A local average in the hard-core lattice gas on the square–octagon lattice with two types of bond

The infinite square–octagon lattice has sites A, B, C and D in each cell (x,y). With a bare letter meaning cell 0, the bonds of type 1 are the translates of A–B, A–C, A–D(0,−1), B–D and C–D; those of type 2 are the translates of B–C(−1,0). Each site holds n = 0 or 1 particles. The Boltzmann weight has a factor (1 − nᵢnⱼ) for each bond of type 1 and (2/3)^(nᵢnⱼ) for each bond of type 2. Bound ⟨nᵢ⟩ on site C, averaged over the lattice's symmetries, in any periodic Gibbs state.

Bounds are rounded outwards (lower ones down, upper ones up), and the gaps between them come from the printed numbers.

Averaging over lattice symmetries keeps a state Gibbs. In a Gibbs state any finite set of free sites has Boltzmann probabilities given its boundary (the Dobrushin–Lanford–Ruelle equations), but the boundary's distribution is unknown. So any quantity's average lies between its least and greatest conditional mean, and terms that average to zero by symmetry may be added to it first. The tables give these conditional means, with one boundary state for each distinct row of means, and in each ⟨X⟩ is the wanted average. Boundary states that break an exclusion, or leave the free sites no allowed state, cannot occur and are left out.

Let site 0 = B be free, with the boundary 1 = A, 2 = D, 3 = C(−1,0). Take X = n₀ and Y = n₃. By symmetry ⟨X⟩ = ⟨Y⟩.
boundary | odds 0:1 | X | Y | X − (X − Y) | X − (1/11)(X − Y)
000 | 1:1 | 1/2 | 0 | 0 | 5/11
001 | 3:2 | 2/5 | 1 | 1.000 | 5/11
010 | 1:0 | 0 | 0 | 0 | 0
011 | 1:0 | 0 | 1 | 1.000 | 0.091
X − (X − Y) is least at 000 and 010, so ⟨X⟩ ≥ 0. X − (1/11)(X − Y) is greatest at 000 and 001, so ⟨X⟩ ≤ 5/11.

Let sites 0 = A and 1 = B be free, with the boundary 2 = C, 3 = D(0,−1), 4 = D, 5 = C(−1,0). Take X = n₁, Y = n₀, V = n₄ and W = n₅. By symmetry ⟨Y⟩ = ⟨V⟩ and ⟨X⟩ = ⟨W⟩.
boundary | odds 00:01:10 | X | Y | V | W | X − (4/11)(Y − V) − (1/11)(X − W)
0000 | 1:1:1 | 1/3 | 1/3 | 0 | 0 | 2/11
0001 | 3:2:3 | 1/4 | 3/8 | 0 | 1 | 2/11
0010 | 1:0:1 | 0 | 1/2 | 1 | 0 | 2/11
0011 | 1:0:1 | 0 | 1/2 | 1 | 1 | 0.273
0100 | 1:1:0 | 1/2 | 0 | 0 | 0 | 5/11
0101 | 3:2:0 | 2/5 | 0 | 0 | 1 | 5/11
0110 | 1:0:0 | 0 | 0 | 1 | 0 | 0.364
0111 | 1:0:0 | 0 | 0 | 1 | 1 | 5/11
X − (4/11)(Y − V) − (1/11)(X − W) is least at 0000, 0001 and 0010, so ⟨X⟩ ≥ 2/11. X − (4/11)(Y − V) − (1/11)(X − W) is greatest at 0100, 0101 and 0111, so ⟨X⟩ ≤ 5/11.

Let sites 0 = A, 1 = B and 2 = C be free, with the boundary 3 = D(0,−1), 4 = D, 5 = C(−1,0), 6 = B(1,0). Take X = (n₁ + n₂)/2, Y = n₀, V = n₄ and W = n₃. By symmetry ⟨Y⟩ = ⟨V⟩ and ⟨Y⟩ = ⟨W⟩.
boundary | odds 000:001:010:011:100 | X | Y | V | W | X − (2/5)(Y − V) + (1/6)(Y − W) | X − (1/2)(Y − V) + (1/6)(Y − W)
0000 | 1:1:1:1:1 | 2/5 | 1/5 | 0 | 0 | 0.353 | 1/3
0001 | 3:2:3:2:3 | 9/26 | 3/13 | 0 | 0 | 0.292 | 0.269
0011 | 9:6:6:4:9 | 5/17 | 9/34 | 0 | 0 | 79/340 | 0.206
0100 | 1:0:0:0:1 | 0 | 1/2 | 1 | 0 | 0.283 | 1/3
1000 | 1:1:1:1:0 | 1/2 | 0 | 0 | 1 | 0.333 | 1/3
1001 | 3:2:3:2:0 | 9/20 | 0 | 0 | 1 | 0.283 | 0.283
1011 | 9:6:6:4:0 | 2/5 | 0 | 0 | 1 | 0.233 | 0.233
1100 | 1:0:0:0:0 | 0 | 0 | 1 | 1 | 0.233 | 1/3
X − (2/5)(Y − V) + (1/6)(Y − W) is least at 0011, so ⟨X⟩ ≥ 79/340. X − (1/2)(Y − V) + (1/6)(Y − W) is greatest at 0000, 0100 and two other rows, so ⟨X⟩ ≤ 1/3.

Let sites 0 = A, 1 = B and 2 = D be free, with the boundary 3 = C, 4 = D(0,−1), 5 = C(−1,0), 6 = A(0,1). Take X = n₁, Y = n₅ and V = n₃. By symmetry ⟨X⟩ = ⟨Y⟩ and ⟨X⟩ = ⟨V⟩.
boundary | odds 000:001:010:100:101 | X | Y | V | X − (1/11)(X − Y) + (1/3)(X − V) | X − (1/11)(X − Y)
0000 | 1:1:1:1:1 | 1/5 | 0 | 0 | 41/165 | 0.182
0001 | 1:0:1:1:0 | 1/3 | 0 | 0 | 0.414 | 0.303
0010 | 3:3:2:3:3 | 1/7 | 1 | 0 | 0.268 | 0.221
0011 | 3:0:2:3:0 | 1/4 | 1 | 0 | 0.402 | 0.318
0101 | 1:0:1:0:0 | 1/2 | 0 | 0 | 0.621 | 5/11
0111 | 3:0:2:0:0 | 2/5 | 1 | 0 | 0.588 | 5/11
1000 | 1:0:1:0:0 | 1/2 | 0 | 1 | 0.288 | 5/11
1010 | 3:0:2:0:0 | 2/5 | 1 | 1 | 0.255 | 5/11
X − (1/11)(X − Y) + (1/3)(X − V) is least at 0000, so ⟨X⟩ ≥ 41/165. X − (1/11)(X − Y) is greatest at 0101, 0111 and two other rows, so ⟨X⟩ ≤ 5/11.

Using every such identity gives a linear program for the boundary states' probabilities. Each row below adds one set of free sites, which replaces any that it contains. Gaps are relative to |⟨nᵢ⟩|, which is 0.305 at the last row's midpoint.
region added | unknowns | ⟨nᵢ⟩ ≥ | ⟨nᵢ⟩ ≤ | gap | time
each single site | 12 | 0.151 | 0.441 | 95% | 0.01 s
C(−1,0), B | 13 | 0.151 | 0.438 | 94% | <0.01 s
A, B | 19 | 0.294 | 0.311 | 5.6% | 0.01 s
D(0,−1), A | 26 | 0.294 | 0.311 | 5.6% | 0.02 s
A, B, C | 26 | 0.3018 | 0.3077 | 1.9% | 0.02 s
A, B, D | 38 | 0.3026 | 0.3077 | 1.7% | 0.03 s
A, B, C, D | 23 | 0.3026 | 0.3077 | 1.7% | 0.02 s
A, B, C, D, B(1,0) | 27 | 0.3042 | 0.3071 | 0.95% | 0.01 s
B(0,−1), C(0,−1), D(0,−1), A, B, C | 44 | 0.3044 | 0.3059 | 0.49% | 0.02 s
A, B, C, D, A(0,1), B(0,1), C(0,1) | 60 | 0.30475 | 0.30565 | 0.30% | 0.03 s

In row 10, the range is [0.2293, 0.5001] from one region and its own symmetries alone, [0.3045, 0.3065] with identities between single sites and [0.3047, 0.3057] with those between pairs. With the weight (2/3)^(nᵢnⱼ) changed to w^(nᵢnⱼ), row 10 gives [0.2738, 0.2776] at w = 1/3, [0.2896, 0.2917] at w = 1/2, [0.3164, 0.3168] at w = 4/5 and [0.3228, 0.3231] at w = 7/8.